Raising a lower bound a few operators at a time: 6 electrons in 5 orbitals of CrS₂

CrS₂, linear at the metal. It lies along z. Bond lengths in Å: Cr–S2, Cr–S3 2.05. We keep 6 electrons in 5 atom-centred combinations of ROHF/def2-SVP orbitals of the triplet, and freeze the other 50. They are 1 = dxy(Cr), 2 = dyz(Cr), 3 = py(S2), 4 = py(S3), 5 = dz²(Cr).

Let a_p and b_p remove an up and a down electron from orbital p, and E_pq = a_p†a_q + b_p†b_q. Then H = Σ h_pq E_pq + ½ Σ (pq|rs) (E_pq E_rs − δ_qr E_ps) is defined by these rounded integrals, with h_pq = h_qp and (pq|rs) = (qp|rs) = (rs|pq). Any others are set to zero. That can drop small repulsion integrals, apart from their mean field, which we add to h. With that and the rounding, this H is only a model of the active space. Energies are in millihartree.
h11 = −3073, h22 = −2968, h33 = −1575, h44 = −1575, h55 = −2844, h23 = 17, h24 = −17, h34 = −28
(11|11) = 805, (11|22) = 700, (11|33) = 250, (11|44) = 250, (11|55) = 665, (22|22) = 716, (22|33) = 259, (22|44) = 259, (22|55) = 645, (33|33) = 453, (33|44) = 136, (33|55) = 250, (44|44) = 453, (44|55) = 250, (55|55) = 656
(12|12) = 29, (15|15) = 32, (23|23) = 6, (24|24) = 6, (25|25) = 19, (35|35) = 3, (45|45) = 3
(11|23) = −26, (11|24) = 26, (11|34) = 4, (22|23) = −25, (22|24) = 25, (22|34) = 4, (33|23) = 8, (33|24) = 8, (33|34) = −5, (44|23) = −8, (44|24) = −8, (44|34) = −5, (55|23) = −22, (55|24) = 22, (55|34) = 3
(12|13) = −2, (12|14) = 2

E₀ is the lowest energy of this finite-basis H for N↑ = 4 up and N↓ = 2 down electrons. Write u_p = a_p†a_p and d_p = b_p†b_p for the occupations. ⟨H⟩ is linear in the moments, the expectation values of normal-ordered products, which make up the reduced density matrices (RDMs). As H is real, we can take the state to be real, so that a product and its adjoint have the same moment. Minimizing ⟨H⟩ over all values of the moments that meet a chosen set of necessary conditions is a semidefinite program, and gives a lower bound (the variational 2-RDM method, or bootstrap).

The N-representability conditions that we impose are:
- Sum rules: ⟨(N↑ − 4)X⟩ = ⟨(N↓ − 2)X⟩ = 0, where X is 1, a_p†a_q or b_p†b_q.
- Box bounds: a product of occupations has a moment between 0 and 1, and any other moment is within ±0.5.
- ⟨A†A⟩ ≥ 0 for each single operator A that is a product of one or two creators or annihilators.
- The square O†O has ⟨O†O⟩ ≥ 0 for every real combination O of the operators in a chosen basis, so that their moment matrix ⟨A†B⟩ is positive semidefinite. It has a block for each way of changing N↑ and N↓: a†a (with b†b and 1), a†b, b†a, aa, ba, bb, a†a†, a†b†, b†b†, a, b, a† and b†. Complete blocks give the P (pair), Q (hole pair) and G (particle–hole) conditions.

This H is small enough to diagonalize, so we do that first. To make a trial state, we take the main kets of the exact lowest state, and optimize and round their amplitudes. This trial state, which we don't normalize, gives an upper bound. In its kets, pq creates the singlet pair a_p†b_q† + a_q†b_p†, pp creates a_p†b_p†, and a lone p creates a_p†.
ψ = 50|11 23 4 5⟩ − 50|11 24 3 5⟩ + 26|11 33 4 5⟩ + 26|11 44 3 5⟩ + 24|11 22 3 5⟩ + 24|11 22 4 5⟩ − 17|11 25 3 4⟩ − 10|11 33 2 5⟩ + 10|11 44 2 5⟩ − 2|22 33 4 5⟩ − 2|22 44 3 5⟩
Its energy is U ≈ −8923.204. The orbitals hold 2.00, 0.99, 1.01, 1.01 and 1.00 electrons, each rounded separately. By the gap we mean U minus the lower bound, and by a gain or loss a rise or fall of the lower bound. We also solve with complete blocks beforehand, and use that bound and E₀ to judge our progress and decide when to stop.

We start with these operators in the basis:
Complete blocks: a†a, a†a†, a†b†, b†b†
The bound is then −8928.09.

At each step we look for single operators or small groups that would rule out the current minimizer, and shortlist them, mainly by cheap estimates that use ψ. We try each candidate by solving again, and keep the one that raises the bound most per operator. Those that we show or work through are picked afterwards: the winner, and a sample that favours large gains and violations. Choices are made before rounding, and ties or very near ties are broken arbitrarily. Gains, losses and computed bounds follow from the rounded gaps, so a very small gain or loss shows as zero. Moments, matrix entries, weights and other diagnostics are each rounded from unrounded values, so they can disagree in the last digits, or show as zero when small. Numbers are computed in floating point unless they are called proved. Proved bounds are rounded outwards, and the windows between them come from the printed numbers. By the minimizer we mean the optimal moments, taken near their analytic centre if they aren't unique.

The dual solution is a certificate: it writes ⟨H⟩ as the bound plus nonnegative terms, such as weighted squares. A term's slack is its value in ψ, so the slacks add up to the gap and show where the bound, or ψ, falls short. In a tight certificate, an operator's square can therefore have a large weight only if the operator nearly annihilates ψ. A certificate's split into squares isn't unique, so squares that we quote in different places can come from different splits.

Step 1. The gap is 4.89. We try 13 candidates, and show 8.
Slack in each block or other part of the certificate, leaving out any that rounds to zero: a†a 3.46, a†b† 1.43.
Terms with most slack, taking at most one from each block: the square of u3 + u4 + 0.66 d3 − 1.72 + … with weight 66 has 1.6; the square of a5†b3† + a5†b4† + 0.64 a3†b5† + 0.64 a4†b5† with weight 2.3 has 0.6.
(a) The minimizer has ⟨d2b3†b4⟩ = 0.072 (0.00 in ψ; coefficient 8 in ⟨H⟩, counting every term with this moment), ⟨d2d3⟩ = 0.038 and ⟨d2d4⟩ = 0.038. For O = b3b2 − b4b2,
⟨O†O⟩ = ⟨d2d3⟩ + ⟨d2d4⟩ − 2⟨d2b3†b4⟩ = 0.038 + 0.038 − 0.144 = −0.068, against 0.0011 in ψ.
Adding b3b2 and b4b2 gains 0.77.
(b) The minimizer has ⟨a3†b5†b4a5⟩ = −0.061 (−0.01 in ψ; coefficient 0 in ⟨H⟩), ⟨u3d4⟩ = 0.253 (0.21 in ψ), ⟨d4⟩ = 0.278, ⟨d5⟩ = 0.046 and ⟨u5d5⟩ = 0.016. For O = a3†b4 − a5†b5,
⟨O†O⟩ = [⟨d4⟩ − ⟨u3d4⟩] + [⟨d5⟩ − ⟨u5d5⟩] + 2⟨a3†b5†b4a5⟩ = 0.025 + 0.030 − 0.122 = −0.067, against 0.0033 in ψ.
Adding a3†b4 and a5†b5 gains 0.10.
Gains from other candidates: a2†b2, a3†b3 and a5†b5 → 0.40; a2†b2, a4†b4 and a5†b5 → 0.40; a2†b4 and a4†b4 → 0.03; a4†b2 and a4†b3 → 0.14; a4†b3 and a5†b5 → 0.10; a5†b2 and a5†b4 → 0.04.
We keep b3b2 and b4b2.

In tables, O combines the new operators, and perhaps some already in the basis, so that its square has a negative average at the minimizer.

Step 2. The gap is 4.12. We try 12 candidates, and show 9.
The minimizer has ⟨u4b2†b3⟩ = 0.165 (0.23 in ψ; coefficient −16 in ⟨H⟩), ⟨u4d3⟩ = 0.283 (0.21 in ψ), ⟨d2⟩ = 0.563, ⟨d3⟩ = 0.312, ⟨u4d2⟩ = 0.460 and ⟨b2†b3⟩ = 0.236. For O = a4†b3 − 0.6 a4†b2,
⟨O†O⟩ = [⟨d3⟩ − ⟨u4d3⟩] + 0.36[⟨d2⟩ − ⟨u4d2⟩] − 1.2[⟨b2†b3⟩ − ⟨u4b2†b3⟩] = 0.0290 + 0.0371 − 0.0852 = −0.0191, against 0.0013 in ψ.
Adding a4†b2 and a4†b3 gains 0.12.
Other candidates:
add | O | ⟨O†O⟩ | in ψ | gain
a2†b2, a3†b3, a4†b4, a5†b5 | a5†b5 − 0.9 a2†b2 − 0.7 a3†b3 − 0.7 a4†b4 | −0.24 | 0.010 | 1.01
a2†b2, a3†b3, a5†b5 | a5†b5 − 0.5 a2†b2 − 0.5 a3†b3 | −0.052 | <0.0001 | 0.32
a2†b2, a4†b4, a5†b5 | a5†b5 − 0.5 a2†b2 − 0.5 a4†b4 | −0.052 | <0.0001 | 0.32
a3†b2, a3†b3, a3†b4, a4†b4 | a3†b2 + 0.9 a3†b4 − 0.3 a3†b3 − 0.3 a4†b4 | −0.057 | 0.015 | 0.51
a3†b4, a5†b5 | a3†b4 − a5†b5 | −0.055 | 0.0033 | 0.06
a4†b3, a5†b5 | a4†b3 − a5†b5 | −0.055 | 0.0033 | 0.06
a5†b3, a5†b4 | a5†b3 + a5†b4 | −0.023 | 0 | 0.10
b4b3 | b4b3 − 0.7 b3b2 | −0.013 | 0.0001 | 0.03
We keep a2†b2, a3†b3, a4†b4 and a5†b5. The new certificate has a2†b2 in the square of a5†b5 − 0.91 a2†b2 − 0.53 a3†b3 − 0.53 a4†b4, with weight 11, and its cross terms with a2†b2 supply 20 of the coefficient 38 of ⟨a2†b5†b2a5⟩ in ⟨H⟩.

Step 3. The gap is 3.11. We try 14 candidates, and show 8.
Slack by part: box bounds 0.12, single operators 0.12, a†a 2.10, a†b 0.03, bb 0.02, a†b† 0.72.
Terms with most slack: the square of u3 + u4 + 0.93 d3 − 1.82 + … with weight 90 has 1.0; the square of a1†b1† + 0.52 a3†b3† + 0.52 a4†b4† + 0.24 a5†b5† + … with weight 117 has 0.5.
(a) The minimizer has ⟨d3b2†b4⟩ = −0.060 (0.00 in ψ; coefficient 16 in ⟨H⟩), ⟨d2d3⟩ = 0.077 and ⟨d3d4⟩ = 0.030. For O = b4b3 − 0.7 b3b2,
⟨O†O⟩ = ⟨d3d4⟩ + 0.49⟨d2d3⟩ + 1.4⟨d3b2†b4⟩ = 0.0300 + 0.0377 − 0.0840 = −0.0163, against 0.0001 in ψ.
Adding b4b3 gains 0.08.
(b) The minimizer has ⟨u3b2†b4⟩ = −0.17 (−0.23 in ψ; coefficient 16 in ⟨H⟩) and ⟨u3d4⟩ = 0.28 (0.21 in ψ). For A = a3†b4, B = a3†b2 and C = a5†b5,
⟨A†A⟩ = ⟨d4⟩ − ⟨u3d4⟩ = 0.028
⟨A†B⟩ = ⟨b2†b4⟩ − ⟨u3b2†b4⟩ = −0.071, ⟨B†B⟩ = ⟨d2⟩ − ⟨u3d2⟩ = 0.10
⟨A†C⟩ = −⟨a3†b5†b4a5⟩ = −0.001, ⟨B†C⟩ = −⟨a3†b5†b2a5⟩ = −0.040, ⟨C†C⟩ = ⟨d5⟩ − ⟨u5d5⟩ = 0.02
So O = A + 0.7B + 0.6C has ⟨O†O⟩ = −0.050, against 0.0008 in ψ.
Adding a3†b2 and a3†b4 gains 0.91, and separately they gain 0.05 and 0.34.
Gains from other candidates: a3†b2 → 0.05; a3†b2, a4†b2 and a4†b3 → 1.02; a3†b4 → 0.34; a4†b2 → 0.05; a4†b2 and a4†b3 → 0.91; a4†b3 → 0.34.
We keep a3†b2 and a3†b4. The operator a3†b2 + 1.9 a3†b4 takes an electron from the combination of orbitals φ2 + 1.9φ4 (where φ_p is orbital p), which holds only 0.09 down electrons. So its square averages to only 0.0017 in ψ, against 0.039 for a3†b2 alone. The new certificate has a3†b2 in the square of a3†b4 + 0.74 a3†b2 − 0.29 a3†b3 − 0.28 a4†b4 + …, with weight 23, and its cross terms with a3†b2 supply 10 of the coefficient 16 of ⟨u3b2†b3⟩ in ⟨H⟩.

Step 4. The gap is 2.201. We try 9 candidates, and show 8.
Terms with most slack: the square of d4 + 0.97 u4 + 0.76 d3 − 1.65 + … with weight 184 has 1.1; the square of a1†b1† + 0.48 a3†b3† + 0.41 a4†b4† + 0.19 a5†b5† + … with weight 132 has 0.40.
The minimizer has ⟨u2d4⟩ = 0.24 (0.17 in ψ) and ⟨a3†b4†b3a4⟩ = −0.11 (−0.17 in ψ; coefficient 0 in ⟨H⟩). For A = a2†b4, B = a3†b2, C = a4†b4 and D = a3†b3,
⟨A†A⟩ = ⟨d4⟩ − ⟨u2d4⟩ = 0.047
⟨A†B⟩ = −⟨a2†b2†b4a3⟩ = 0.028, ⟨B†B⟩ = ⟨d2⟩ − ⟨u3d2⟩ = 0.070
⟨A†C⟩ = −⟨d4a2†a4⟩ = 0.099, ⟨B†C⟩ = −⟨a3†b4†b2a4⟩ = 0.106, ⟨C†C⟩ = ⟨d4⟩ − ⟨u4d4⟩ = 0.218
⟨A†D⟩ = −⟨a2†b3†b4a3⟩ = 0.071, ⟨B†D⟩ = ⟨b2†b3⟩ − ⟨u3b2†b3⟩ = 0.073, ⟨C†D⟩ = −⟨a3†b4†b3a4⟩ = 0.108, ⟨D†D⟩ = ⟨d3⟩ − ⟨u3d3⟩ = 0.20
So O = A + 0.7B − 0.6C − 0.3D has ⟨O†O⟩ = −0.025, against 0.0003 in ψ.
Adding a2†b4 gains 0.359.
Other candidates:
add | O | ⟨O†O⟩ | in ψ | gain
a1†b1 | a1†b1 + 0.7 a3†b2 + 0.6 a3†b4 − 0.3 a4†b4 | −0.013 | 0.0012 | 0.005
a2†b3 | a2†b3 + 0.4 a3†b3 − 0.4 a3†b4 | −0.010 | 0.0003 | 0.260
a2†b3, a4†b2 | a2†b3 + 0.9 a3†b3 + 0.8 a4†b2 | −0.039 | <0.0001 | 0.417
a4†b2 | a4†b2 − 0.7 a3†b2 + 0.6 a3†b3 + 0.4 a4†b4 | −0.027 | 0.0057 | 0.110
a4†b2, a4†b3 | a4†b3 − 0.9 a4†b2 − 0.7 a3†b3 − 0.6 a2†b2 − 0.6 a4†b4 | −0.094 | 0.0009 | 0.431
a4†b3 | a4†b3 − 0.9 a2†b2 − 0.7 a4†b4 − 0.5 a3†b3 | −0.041 | 0.0015 | 0.138
b4b3 | b4b2 − 0.7 b3b2 − 0.6 b4b3 | −0.0057 | 0.00078 | 0.033
We keep a2†b4, which moves an electron from py(S3) to dyz(Cr) and flips its spin. To see why a2†b4 and a4†b4 go together, note that a2†b4|11 44 3 5⟩ = −a4†b4|11 24 3 5⟩. These kets have amplitudes 26 and −50 in ψ, so they cancel in a2†b4 − 0.52 a4†b4. Its square averages to 0 in ψ, against 0.045 for a2†b4 alone. The new certificate has a2†b4 in the square of a2†b4 − 0.6 a3†b4 − 0.5 a4†b4 + 0.08 a3†b2 + …, with weight 43.

Step 5. The gap is 1.842. We try 7 candidates, and show 6.
Slack by part: single operators 0.01, a†a 1.28, a†b 0.01, bb 0.02, a†b† 0.52.
The minimizer has ⟨d2b3†b4⟩ = 0.0361 (0.00 in ψ; coefficient 8 in ⟨H⟩), ⟨d4b2†b3⟩ = 0.0262 (0.000 in ψ; coefficient −16 in ⟨H⟩), ⟨d2d3⟩ = 0.036, ⟨d2d4⟩ = 0.036, ⟨d3d4⟩ = 0.020 and ⟨d3b2†b4⟩ = −0.014. For O = b4b2 − 0.7 b3b2 − 0.7 b4b3,
⟨O†O⟩ = ⟨d2d4⟩ + 0.49⟨d2d3⟩ + 0.49⟨d3d4⟩ − 1.4⟨d2b3†b4⟩ − 1.4⟨d4b2†b3⟩ − 0.98⟨d3b2†b4⟩ = 0.0360 + 0.0176 + 0.0098 − 0.0505 − 0.0367 + 0.0137 = −0.0101, against 0.00078 in ψ.
Adding b4b3 gains 0.082.
Other candidates:
add | O | ⟨O†O⟩ | in ψ | gain
a1†b1 | a1†b1 + 0.9 a3†b4 + 0.5 a3†b2 | −0.015 | 0.0006 | 0.021
a2†b3 | a2†b3 + 0.7 a2†b4 − 0.6 a4†b4 − 0.4 a2†b2 | −0.030 | 0.0014 | 0.307
a4†b2 | a4†b2 − 0.9 a3†b4 − 0.7 a3†b2 + 0.7 a3†b3 | −0.037 | 0.0007 | 0.307
a4†b2, a4†b3 | a4†b2 − 0.8 a4†b3 + 0.4 a3†b3 | −0.030 | 0.0011 | 0.623
a4†b3 | a4†b3 − 0.9 a2†b2 − 0.7 a4†b4 − 0.4 a3†b3 | −0.039 | 0.0063 | 0.276
We keep a4†b2 and a4†b3. The operator a4†b2 − 1.9 a4†b3 takes an electron from the combination of orbitals φ2 − 1.9φ3, which holds only 0.09 down electrons. So its square averages to only 0.0017 in ψ, against 0.039 for a4†b2 alone. The new certificate has a4†b2 in the square of a2†b4 − 0.89 a4†b2 + 0.78 a4†b3 + 0.23 a3†b2 + …, with weight 15, and its cross terms with a4†b2 supply 6.3 of the coefficient 8 of ⟨d2a3†a4⟩ in ⟨H⟩.

Step 6. The gap is 1.219. We try 11 candidates, and show 7.
Slack by part: single operators 0.01, a†a 0.81, bb 0.01, a†b† 0.39.
Terms with most slack: the square of d3 + 0.92 u3 + 0.8 d4 − 1.61 + … with weight 195 has 0.60; the square of a1†b1† + 0.26 a3†b3† + 0.18 a5†b5† + 0.16 a2†b2† + … with weight 168 has 0.33.
The off-diagonal moments that lower the minimizer's energy most, relative to ψ, are ⟨b3†b4⟩ = −0.098 (−0.113 in ψ; coefficient −56 in ⟨H⟩), ⟨u2b2†b4⟩ = −0.110 (−0.097 in ψ; coefficient 50 in ⟨H⟩) and ⟨a1†b1†b2a2⟩ = −0.018 (−0.007 in ψ; coefficient 58 in ⟨H⟩).
The minimizer has ⟨d3a2†a4⟩ = −0.006 (−0.017 in ψ; coefficient 16 in ⟨H⟩), ⟨u2d3⟩ = 0.186 (0.175 in ψ), ⟨d3⟩ = 0.2269, ⟨u3d3⟩ = 0.059, ⟨u4d3⟩ = 0.211, ⟨d3a2†a3⟩ = 0.086 and ⟨d3a3†a4⟩ = 0.032. For O = a2†b3 + 0.6 a3†b3 + 0.6 a4†b3,
⟨O†O⟩ = [⟨d3⟩ − ⟨u2d3⟩] + 0.36[⟨d3⟩ − ⟨u3d3⟩] + 0.36[⟨d3⟩ − ⟨u4d3⟩] − 1.2⟨d3a2†a3⟩ − 1.2⟨d3a2†a4⟩ − 0.72⟨d3a3†a4⟩ = 0.0409 + 0.0604 + 0.0057 − 0.1032 + 0.0072 − 0.0230 = −0.0120, against 0.0003 in ψ.
Adding a2†b3 gains 0.401.
Other candidates:
add | O | ⟨O†O⟩ | in ψ | gain
a1†b1 | a1†b1 + 0.9 a3†b4 + 0.4 a3†b2 | −0.012 | <0.0001 | 0.017
a2†b5, a3†b5 | a2†b5 − 0.8 a3†b5 | −0.011 | 0 | 0.040
a2†b5, a4†b5 | a2†b5 + 0.9 a4†b5 | −0.012 | 0 | 0.030
a5†b2, a5†b4 | a5†b2 + a5†b4 | −0.013 | 0 | 0.070
a5†b3, a5†b4 | a5†b4 − 0.9 a5†b3 | −0.011 | 0 | 0.040
b4b3 | b3b2 − 0.9 b4b2 + 0.5 b4b3 | −0.0032 | 0.0010 | 0.013
We keep a2†b3, which moves an electron from py(S2) to dyz(Cr) and flips its spin. Note that a2†b3|11 33 4 5⟩ = −a3†b3|11 23 4 5⟩. These kets have amplitudes 26 and 50 in ψ, so they cancel in a2†b3 + 0.52 a3†b3. Its square averages to 0 in ψ, against 0.045 for a2†b3 alone. The new certificate has a2†b3 in the square of a2†b3 + 0.52 a3†b3 + 0.45 a4†b3 − 0.014 a2†b4 + …, with weight 48, and its cross terms with a2†b3 supply 1.3 of the coefficient 8 of ⟨u2b3†b4⟩ in ⟨H⟩.

Step 7. The gap is 0.818. We try 9 candidates, and show 6.
Slack by part: single operators 0.01, a†a 0.45, bb 0.01, a†b† 0.35.
Off the diagonal, the energy is lowered most by ⟨b3†b4⟩ = −0.101 (−0.113 in ψ; coefficient −56 in ⟨H⟩), ⟨a1†b1†b2a2⟩ = −0.019 (−0.007 in ψ; coefficient 58 in ⟨H⟩), ⟨u2b2†b3⟩ = 0.106 (0.097 in ψ; coefficient −50 in ⟨H⟩) and ⟨u2b2†b4⟩ = −0.106 (−0.097 in ψ; coefficient 50 in ⟨H⟩).
add | O | ⟨O†O⟩ | in ψ | gain
a1†b1 | a1†b1 + 0.8 a2†b3 − 0.4 a2†b2 + 0.4 a4†b2 | −0.0034 | 0.00053 | 0.055
a2†b5, a3†b5 | a2†b5 − 0.8 a3†b5 | −0.0093 | 0 | 0.031
a2†b5, a3†b5, a5†b2 | a2†b5 − 0.8 a3†b5 − 0.5 a5†b2 | −0.013 | 0 | 0.055
a2†b5, a3†b5, a5†b3 | a2†b5 − 0.8 a3†b5 + 0.4 a5†b3 | −0.011 | 0 | 0.040
a2†b5, a4†b5 | a2†b5 + 0.8 a4†b5 | −0.0093 | 0 | 0.031
a3†b5, a4†b5 | a3†b5 + a4†b5 | −0.0078 | 0 | 0.008
We keep a1†b1, which flips the spin in dxy(Cr).

Step 8. The gap is 0.763. We try 6 candidates, and show 5.
Terms with most slack: the square of d3 + d4 + 0.89 u3 − 1.73 + … with weight 155 has 0.33; the square of a1†b1† + 0.18 a5†b5† + 0.15 a2†b2† + … with weight 192 has 0.30.
add | O | ⟨O†O⟩ | in ψ | gain
a2†b5, a3†b5 | a2†b5 − 0.8 a3†b5 | −0.0079 | 0 | 0.022
a2†b5, a4†b5 | a2†b5 + 0.8 a4†b5 | −0.0079 | 0 | 0.022
a2†b5, a4†b5, a5†b2 | a2†b5 + 0.8 a4†b5 − 0.5 a5†b2 | −0.011 | 0 | 0.050
a3†b5, a4†b5 | a3†b5 + a4†b5 | −0.0092 | 0 | 0.016
a5†b2, a5†b3, a5†b4 | a5†b2 − 0.9 a5†b3 + 0.9 a5†b4 | −0.015 | 0 | 0.079
We keep a5†b2, a5†b3 and a5†b4. The new certificate has a5†b2 in the square of a5†b2 − 0.86 a5†b3 + 0.86 a5†b4, with weight 20.

Step 9. The gap is 0.684. We try 9 candidates, and show 5.
add | O | ⟨O†O⟩ | in ψ | gain
a1†b2, a1†b3, a1†b4, a2†b1 | a1†b3 − a1†b4 − 0.6 a1†b2 + 0.1 a2†b1 | −0.010 | 0.0015 | 0.300
a1†b3, a1†b4, a2†b1 | a1†b3 − a1†b4 + 0.1 a2†b1 | −0.0062 | 0.0021 | 0.201
a1†b3, a2†b1 | a1†b3 + 0.05 a2†b1 | −0.0015 | 0.00054 | 0.046
a1†b4, a2†b1 | a1†b4 − 0.05 a2†b1 | −0.0015 | 0.00054 | 0.046
a2†b5 | a2†b5 + 0.8 a5†b3 | −0.00024 | 0 | 0.001
We keep a1†b2, a1†b3, a1†b4 and a2†b1. The new certificate has a2†b1 in the square of a1†b3 − a1†b4 − 0.25 a1†b2 + 0.07 a2†b1, with weight 90.

With 20 operators added, the bound is −8923.588 and the gap is 0.384. We stop here, because little is left to gain in this way.

Gains from completing one block: a†b → 0.070; b†a → 0.000; aa → 0.000; ba → 0.002; bb → 0.000.
Completing every block, which gives all of P, Q and G, would leave a gap of 0.314. Adding the T1 and T2 conditions as well, ⟨O†O + OO†⟩ ≥ 0 for every cubic O, would leave 0.029.

To see which of the first 8 choices still matter, we take each out of the final basis in turn:
operators | gain when added | loss if removed now
b3b2, b4b2 | 0.77 | 0.002
a2†b2, a3†b3, a4†b4, a5†b5 | 1.01 | 3.02
a3†b2, a3†b4 | 0.91 | 0.846
a2†b4 | 0.359 | 0.387
a4†b2, a4†b3 | 0.623 | 0.846
a2†b3 | 0.401 | 0.387
a1†b1 | 0.055 | 0.008
a5†b2, a5†b3, a5†b4 | 0.079 | 0.129

Call an orbital full if it holds over 1.5 electrons in ψ, empty if under 0.5, and otherwise half-full. This is what the bound loses when a whole class of operators is taken out of the basis, leaving aside the constant and any linear operators:
takes electrons from | puts them into | operators | loss
full | full | 3 | 0.008
half-full | full | 11 | 0.300
full | half-full | 9 | 0.292
half-full | half-full | 45 | 134.7
half-full, half-full | – | 2 | 0.002
– | full, half-full | 16 | 1.286
– | half-full, half-full | 28 | 24.53
– | full, full | 1 | 6.53

The sum-of-squares certificate for the conditions that we chose, rounded to rational numbers and verified in exact arithmetic, proves E₀ ≥ −8923.588. These are some of its main squares:
weight | operator | slack
277 | a4†b4† − 0.18 a2†b4† − 0.16 a4†b2† + 0.09 a3†b4† + … | 0.004
276 | a3†b3† + 0.18 a2†b3† + 0.16 a3†b2† + 0.09 a4†b3† + … | 0.005
158 | d4 + 0.95 d3 + 0.55 u4 − 0.6 + … | 0.268
42 | a2†b3 + 0.59 a4†b3 + 0.47 a3†b3 − 0.34 a3†b2 + … | 0.0001
29 | a2†b2† + 0.51 a2†b3† − 0.51 a2†b4† − 0.34 a3†b4† + … | <0.0001
17 | d3 + 0.86 u3 − 0.59 b2†b4 − 0.51 b3†b2 + … | 0.026
Note that d3|11 33 4 5⟩ = b3†b2|11 23 4 5⟩. These kets have amplitudes 26 and 50 in ψ, so they cancel in d3 − 0.52 b3†b2. Its square averages to 0.12 in ψ, against 0.22 for d3 alone.

With the trial state, we have proved −8923.588 ≤ E₀ ≤ −8923.203, a window of 0.385. Our earlier diagonalization gave E₀ ≈ −8923.233, so the lower bound is off by 0.355 and the upper by 0.030.